Three bosons on a ring with two barriers

Three bosons (ħ = m = 1) move in the continuum on a ring of circumference 4, with −2 ≤ x ≤ 2, in the potential v(x) = 0.5χ[−1.5, −0.5] + χ[0.75, 1.25], where χ is 1 on its interval and 0 elsewhere. They have the Gaussian repulsion w(r) = 4 exp(−r²) along the chord r = (4/π)|sin(πΔx/4)|. E is the lowest level without flux. What does a flux Φ of half a quantum do?

Bounds, including those on w and one-particle levels, are rounded outwards (lower ones down, upper ones up). Tabulated gaps come from the printed numbers.

The lowest one-particle levels are:
Φ | orbital | free wavenumber | energy to first order in v | certified at least
0 | 1 | 0 | 0 + 0.250 | 0.233
0 | 2, 3 | ±(1/2)π | 1.234 + 0.250 ± 0.192 | 1.289, 1.665
0 | 4, 5 | ±π | 4.935 + 0.250 ± 0.080 | 5.102, 5.275
½ | 1, 2 | ±(1/4)π | 0.308 + 0.250 ± 0.009 | 0.533, 0.541
Dropping w gives E ≥ 3 × 0.233 = 0.699, and w ≥ w(4/π) ≥ 0.790 for each of three pairs raises that to 3.069.

A preliminary trial state gives E ≤ 6.15. Bazley's inequality w ≥ P[P(w + c)⁻¹P]⁻¹P − c holds for any projection P and shift c > 0. If P keeps the orbital products with energy under the cutoff 6.15 + 3c, all others stay at or above 6.15, and a finite matrix gives the bound. Projected singly, the pairs in the orbitals (1,1,1), even or odd under exchange, would trade means for harmonic means:
pair | number | ⟨w⟩ | 1/⟨1/(w + 1.5)⟩ − 1.5
(1,1) even | 3 | 2.085 | 1.756
First order is about 0.699 + 3 × 2.085 ≈ 6.954. The cutoff 10.65 keeps 24 states and gives 6.140. The best trial state's main configurations in the first eight orbitals have these uncertified weights.
orbitals | energy | in that matrix's lowest state | in the best trial state
(1,1,1) | 3 × 0.233 = 0.699 | 0.8421 | 0.8424
(1,2,2) | 0.233 + 2 × 1.289 = 2.811 | 0.0928 | 0.0926
(1,3,3) | 0.233 + 2 × 1.665 = 3.563 | 0.0567 | 0.0565
(2,3,4) | 1.289 + 1.665 + 5.102 = 8.056 | 0.0042 | 0.0041
(2,2,5) | 2 × 1.289 + 5.275 = 7.853 | 0.0026 | 0.0026
(3,3,5) | 2 × 1.665 + 5.275 = 8.605 | 0.0014 | 0.0014
all others | – | 0.0002 | 0.0004

Rayleigh–Ritz gives upper bounds, and gaps are relative to w's effect, 5.44.
c | cutoff | states | lower | upper | gap | time
1.5 | 10.65 | 24 | 6.1404 | 6.1428 | 0.044% | 20 ms
5 | 21.15 | 61 | 6.14106 | 6.14122 | 0.0029% | 30 ms
15 | 51.15 | 223 | 6.141148 | 6.141177 | 0.00053% | 40 ms
30 | 96.15 | 573 | 6.141148 | 6.141177 | 0.00053% | 0.18 s
So 6.141148 ≤ E ≤ 6.141177. Even without w, the enclosures of the orbital energies would leave a gap of 2.7×10⁻⁵. The trial state has ⟨Σw⟩ ≈ 5.02 and largest natural occupations 2.677, 0.195, 0.120, 0.004.

The same method encloses the other state.
state | bound without w | main orbitals and weight | lower | upper | minus E
lowest level at Φ = ½ | 1.599 | (1,2,2), 50% | 7.018608 | 7.018632 | [0.877431, 0.877484]
The flux raises the ground state by between 0.877431 and 0.877484.

Other repulsions give:
w | ground state at Φ = 0 | at Φ = ½ | shift
0.4 exp(−r²) | [1.31205, 1.31208] | [2.21079, 2.21082] | [0.89871, 0.89877]
exp(−r²) | [2.18410, 2.18414] | [3.07539, 3.07542] | [0.89125, 0.89132]
2 exp(−r²) | [3.55827, 3.55831] | [4.44254, 4.44257] | [0.88423, 0.88430]
6 exp(−r²) | [8.60026, 8.60029] | [9.47294, 9.47297] | [0.87265, 0.87271]